Bounds on the spin states of a linear σ bridge between a t₂g¹ ion with an empty e_g orbital and an e_g³ ion

The cluster has seven orbitals and six electrons, with model parameters in eV:
- ion A: orbitals xz, yz, xy and z² at ε = 1.8, with z² raised by 2; U = 4, J = 0.6
- ligand L: orbital z at ε = 0; no interaction
- ion B: orbitals z² and x²−y² at ε = −4, with x²−y² raised by 1; U = 4, J = 0.6
Each atom has Σ εᵢnᵢ + U Σ nᵢ↑nᵢ↓, plus Kanamori's (U − 5J/2)nᵢnⱼ − 2J Sᵢ·Sⱼ + J(c†ᵢ↑c†ᵢ↓cⱼ↓cⱼ↑ + h.c.) for each pair of its orbitals. The hopping −t Σσ (c†ᵢσ cⱼσ + h.c.) has t = 1 for A(z²)–L(z) and B(z²)–L(z).

E(S) is this finite model's lowest energy with total spin S, measured from −0.2 eV, the rounded minimum without hopping. Which spin is lowest, and how much of the Hilbert space does a proof need?

Bounds are rounded outwards (lower ones down, upper ones up, after a tiny safety margin that can shift even round values). Unless stated otherwise, differences and percentages come from the printed numbers, and those marked ≤ are rounded up.

Write n(s) for an atom with n electrons and spin s. The atomic multiplets used below are
- A: 1(1/2) at 1.8; 2(1) at 7.8; 2(0) at 9; 3(1/2) at 14.8 and 18.6
- L: 0 for any filling
- B: 1(1/2) at −3; 2(1) at −4.8; 2(0) at −3.6; 3(1/2) at −2

Sort the states of spin S into classes by the multiplet on each atom. If a state's parts have lengths xₖ, then ⟨H⟩ ≥ Σ fₖxₖ² − 2Σ τₖₗxₖxₗ, where fₖ is class k's atomic energy and τₖₗ, for l < k, is the norm of the hopping between two classes. So this comparison matrix's lowest eigenvalue bounds E(S) from below. H also conserves the parity of the electron count in each of {A(z²), L(z), B(z²)}, A(xz), A(yz), A(xy) and B(x²−y²), so each parity sector can have its own matrix, and E(S) is at least the least of their bounds. Numerically a lowest state lies in (even, even, odd, even, odd) for S = 0 and (even, even, even, odd, odd) for S = 1. There the matrix has 28 classes for S = 0 and 31 classes for S = 1, of which the table lists the main ones.

class | A L B | f | τ to earlier rows, S = 0 | τ to earlier rows, S = 1 | x² at the bound, S = 0 | true weight
1 | 1(1/2) 2(0) 3(1/2) | 0 | – | – | 0.946 | 0.946
2 | 2(1) 2(0) 2(1) | 3.2 | – | – | 0.003 | 0.003
3 | 2(0) 2(0) 2(1) | 4.4 | no such state | – | – | –
4 | 2(1) 2(0) 2(0) | 4.4 | no such state | – | – | –
5 | 2(0) 2(0) 2(0) | 5.6 | – | no such state | 0.0003 | 0.0003
6 | 2(1) 1(1/2) 3(1/2) | 6 | 1.22 to 1, 1.00 to 2 | 1.22 to 1, 1.00 to 2, 1.00 to 4 | 0.041 | 0.041
7 | 2(0) 1(1/2) 3(1/2) | 7.2 | 0.707 to 1, 1.00 to 5 | 0.707 to 1, 1.00 to 3 | 0.009 | 0.009
8 | 3(1/2) 1(1/2) 2(1) | 10.2 | 0.229 to 2 | 0.229 to 2, 0.229 to 3 | <10⁻⁵ | <10⁻⁵
9 | 3(1/2) 1(1/2) 2(0) | 11.4 | 0.229 to 5 | 0.229 to 4 | <10⁻⁵ | <10⁻⁵
10 | 3(1/2) 0(0) 3(1/2) | 13 | 0.281 to 6, 0.162 to 7, 1.22 to 8, 0.707 to 9 | 0.281 to 6, 0.162 to 7, 1.22 to 8, 0.707 to 9 | 0.00003 | 0.00003
11 | 3(1/2) 1(1/2) 2(1) | 14 | 0.973 to 2 | 0.973 to 2, 0.973 to 3 | 0.00003 | 0.00003
12 | 3(1/2) 1(1/2) 2(0) | 15.2 | 0.973 to 5 | 0.973 to 4 | <10⁻⁵ | <10⁻⁵
13 | 3(1/2) 2(0) 1(1/2) | 15.8 | 1.22 to 11, 0.707 to 12 | 1.22 to 11, 0.707 to 12 | <10⁻⁵ | <10⁻⁵
14 | 3(1/2) 0(0) 3(1/2) | 16.8 | 1.19 to 6, 0.688 to 7, 1.22 to 11, 0.707 to 12 | 1.19 to 6, 0.688 to 7, 1.22 to 11, 0.707 to 12 | 0.0003 | 0.0003
the rest | … | … | … | … | <0.0001 | <0.0001

With their entries unrounded, the whole matrices' lowest eigenvalues are at least −0.322978 and −0.332684. Next, keep all states below a cut in f. Alone they give an upper bound. Keeping their coupling to the rest, whose own block is replaced by floors from its comparison matrix, gives a lower bound. For S = 0 the cuts keep 3, 10, 49, 92 and 244 of 490 states. The last row is a verified diagonalization, and the others took 3.0 s in all.

method | E(0) | E(1)
classes by charge alone | ≥ −0.79600 | ≥ −0.79072
classes by multiplet | ≥ −0.32298 | ≥ −0.33269
classes by multiplet and parity | ≥ −0.32298 | ≥ −0.33269
cut at 1 eV | [−0.323, 0.001] | [−0.333, 0.001]
cut at 3 eV | [−0.323, 0.001] | [−0.333, 0.001]
cut at 6 eV | [−0.323, 0.001] | [−0.333, 0.001]
cut at 10 eV | [−0.32298, −0.31670] | [−0.32700, −0.31615]
cut at 16 eV | [−0.32298, −0.31735] | [−0.32238, −0.31677]
all states | [−0.322978, −0.322977] | [−0.322371, −0.322370]

For S = 0 the multiplet bound in the sector shown is tight to 10⁻⁶ eV before rounding. The ground state is a singlet, as the same diagonalization puts the spins not shown at or above 0.664 eV, and the triplet is 0.606 to 0.608 meV higher. Given its upper bound, the rows down to the cut at 16 eV already exclude the other spin shown. Comparing the bounds by multiplet and parity with each other would wrongly favour S = 1.

With every hopping scaled, the bound by multiplet and parity and a Lanczos vector give these brackets.

factor | E(0) | E(1) | width/|E(0)|
0.25 | [−0.01999, −0.01998] | [−0.02003, −0.01997] | ≤0.06%
0.5 | [−0.08013, −0.08012] | [−0.08075, −0.08008] | ≤0.02%
1.5 | [−0.73131, −0.73129] | [−0.778, −0.728] | ≤0.01%
2 | [−1.29908, −1.29898] | [−1.425, −1.293] | 0.0077%